Sharing the field among bonds: the XYZ model in a field on an infinite decorated chain of three sites per cell

Each site has a spin ½ with Pauli matrices X, Y, Z, and a string is a product of these. H is the sum of h over all shifts of the site numbers by multiples of 3. Enclose the ground-state energy per cell, e₀, for
  (a) h = −17X₁X₂ − 7Y₁Y₂ + Z₁Z₂ − 8X₁X₃ − 3Y₁Y₃ + Z₁Z₃ − 9X₂X₄ − 4Y₂Y₄ − 8X₂X₅ − 3Y₂Y₅ + Z₂Z₅ − 24Z₁ − 30Z₂ − 6Z₃
  (b) h = −3X₁X₂ + Y₁Y₂ + 2Z₁Z₂ − 5X₁X₃ − Y₁Y₃ − 5X₂X₄ − 2Y₂Y₄ − 3X₂X₅ + Y₂Y₅ − Z₂Z₅ − 6Z₁ − 6Z₂ − 6Z₃
  (c) h = −5X₁X₂ − 2X₁X₃ + 2Z₁Z₃ − 3X₂X₄ − 2Y₂Y₄ − 5X₂X₅ − 2Y₂Y₅ + 2Z₂Z₅ − 8Z₁ − 8Z₂ − 8Z₃
  (d) h = −16X₁X₂ + 2Z₁Z₂ − 10X₁X₃ − 2Y₁Y₃ − Z₁Z₃ − 7X₂X₄ + Y₂Y₄ + 2Z₂Z₄ − 7X₂X₅ + Y₂Y₅ + 2Z₂Z₅ − 12Z₁ − 15Z₂ − 3Z₃

Bounds are rounded outwards (lower ones down, upper ones up). Percentages come from the rounded numbers as printed.

(a) Giving each term its own lowest eigenvalue, e₀ ≥ −122. On one bond, ZZ = q = ±1 is conserved, so YY = −qXX and the second Z is q times the first. That leaves two anticommuting strings, so xXX + yYY + zZZ with fields −b and −b′ has the lowest level qz − √((x − qy)² + (b + qb′)²), listed below for q = 1 and then −1. Each site's field may be divided among its bonds so as to raise the total. Split h, up to shifts, into the left sides of
  −17X₁X₂ − 7Y₁Y₂ + Z₁Z₂ − 12Z₁ − 12Z₂ ≥ min(1 − √(10² + 24²), −1 − √(24² + 0²)) = −25
  −8X₁X₃ − 3Y₁Y₃ + Z₁Z₃ − 6Z₁ − 6Z₃ ≥ min(1 − √(5² + 12²), −1 − √(11² + 0²)) = −12
  −9X₂X₄ − 4Y₂Y₄ − 6Z₂ − 6Z₄ ≥ min(−√(5² + 12²), −√(13² + 0²)) = −13
  −8X₂X₅ − 3Y₂Y₅ + Z₂Z₅ − 6Z₂ − 6Z₅ ≥ −12
So e₀ ≥ −62.

Both values of q tie on every bond, as these fields are tuned to make a product state exact. With ⟨Z⟩ = 2/3 and ⟨X⟩ = √5/3 on every site, ⟨h⟩ = −42·(5/9) + 3·(4/9) − 60·(2/3) = −62. The bounds meet, so e₀ = −62.

(b) Term by term, e₀ ≥ −42. Split h, up to shifts, into the left sides of
  −3X₁X₂ + Y₁Y₂ + 2Z₁Z₂ − (5/2)Z₁ − 2Z₂ ≥ min(2 − √(4² + (9/2)²), −2 − √(2² + (1/2)²)) = −2 − √17/2
  −5X₁X₃ − Y₁Y₃ − Z₁ − 6Z₃ ≥ min(−√(4² + 7²), −√(6² + 5²)) = −√65
  −5X₂X₄ − 2Y₂Y₄ − (7/2)Z₂ − (5/2)Z₄ ≥ min(−√(3² + 6²), −√(7² + 1²)) = −5√2
  −3X₂X₅ + Y₂Y₅ − Z₂Z₅ − (1/2)Z₂ ≥ min(−1 − √(4² + (1/2)²), 1 − √(2² + (1/2)²)) = −1 − √65/2
So e₀ ≥ −3 − 5√2 − √17/2 − 3√65/2 ≥ −24.2261.

For an upper bound, take these blocks side by side (unnormalized, with Z = 1 on ↑), repeated every three sites:
  3|↑↑⟩ + 2|↑↓⟩ + 2|↓↑⟩ + |↓↓⟩ on sites 2 and 4, with ⟨X₂⟩ = ⟨X₄⟩ = 8/9, ⟨Y₂⟩ = ⟨Y₄⟩ = 0, ⟨Z₂⟩ = ⟨Z₄⟩ = 4/9, ⟨X₂X₄⟩ = 7/9, ⟨Y₂Y₄⟩ = 1/9
  3|↑⟩ + |↓⟩ on site 3, with ⟨X₃⟩ = 3/5, ⟨Y₃⟩ = 0, ⟨Z₃⟩ = 4/5
A term's mean is the product of its parts' means in the blocks. This gives ⟨h⟩ = −3·(8/9)·(8/9) + 2·(4/9)·(4/9) − 5·(8/9)·(3/5) − 5·(7/9) − 2·(1/9) − 3·(8/9)·(8/9) − (4/9)·(4/9) − 6·(4/9) − 6·(4/9) − 6·(4/5) = −8689/405 ≤ −21.4543.

Hence −24.2261 ≤ e₀ ≤ −21.4543, a gap of 13% of the trial energy's depth below the spectrum's mean (at 0). A ring of 12 sites gives −21.657 (uncertified).

(c) Term by term, e₀ ≥ −47. Split h, up to shifts, into the left sides of
  −5X₁X₂ − 3Z₁ ≥ min(−√(5² + 3²), −√(5² + 3²)) = −√34
  −2X₁X₃ + 2Z₁Z₃ − 2Z₁ − 8Z₃ ≥ min(2 − √(2² + 10²), −2 − √(2² + 6²)) = −2 − 2√10
  −3X₂X₄ − 2Y₂Y₄ − 2Z₂ − 3Z₄ ≥ min(−√(1² + 5²), −√(5² + 1²)) = −√26
  −5X₂X₅ − 2Y₂Y₅ + 2Z₂Z₅ − 3Z₂ − 3Z₅ ≥ min(2 − √(3² + 6²), −2 − √(7² + 0²)) = −9
So e₀ ≥ −11 − 2√10 − √26 − √34 ≥ −28.2546.

For an upper bound, take these blocks side by side, repeated every three sites:
  6|↑↑⟩ + 4|↑↓⟩ + 3|↓↑⟩ + 2|↓↓⟩ on sites 1 and 2, with ⟨X₁⟩ = 4/5, ⟨Y₁⟩ = ⟨Y₂⟩ = 0, ⟨Z₁⟩ = 3/5, ⟨X₂⟩ = 12/13, ⟨Z₂⟩ = 5/13, ⟨X₁X₂⟩ = 48/65
  7|↑⟩ + |↓⟩ on site 3, with ⟨X₃⟩ = 7/25, ⟨Z₃⟩ = 24/25
This gives ⟨h⟩ = −5·(48/65) − 2·(4/5)·(7/25) + 2·(3/5)·(24/25) − 3·(12/13)·(4/5) − 5·(12/13)·(12/13) + 2·(5/13)·(5/13) − 8·(3/5) − 8·(5/13) − 8·(24/25) ≤ −24.7251.

Hence −28.2546 ≤ e₀ ≤ −24.7251, a gap of 14% of the trial energy's depth below the spectrum's mean (at 0). A ring of 12 sites gives −25.041.

(d) Term by term, e₀ ≥ −81. Split h, up to shifts, into the left sides of
  −16X₁X₂ + 2Z₁Z₂ − 6Z₁ − 6Z₂ ≥ min(2 − √(16² + 12²), −2 − √(16² + 0²)) = −18
  −10X₁X₃ − 2Y₁Y₃ − Z₁Z₃ − 3Z₁ − 3Z₃ ≥ min(−1 − √(8² + 6²), 1 − √(12² + 0²)) = −11
  −7X₂X₄ + Y₂Y₄ + 2Z₂Z₄ − 3Z₂ − 3Z₄ ≥ min(2 − √(8² + 6²), −2 − √(6² + 0²)) = −8
  −7X₂X₅ + Y₂Y₅ + 2Z₂Z₅ − 3Z₂ − 3Z₅ ≥ −8
So e₀ ≥ −45.

With ⟨Z⟩ = 1/3 and ⟨X⟩ = 2√2/3 on every site, ⟨h⟩ = −40·(8/9) + 5·(1/9) − 30·(1/3) = −45. The bounds meet, so e₀ = −45.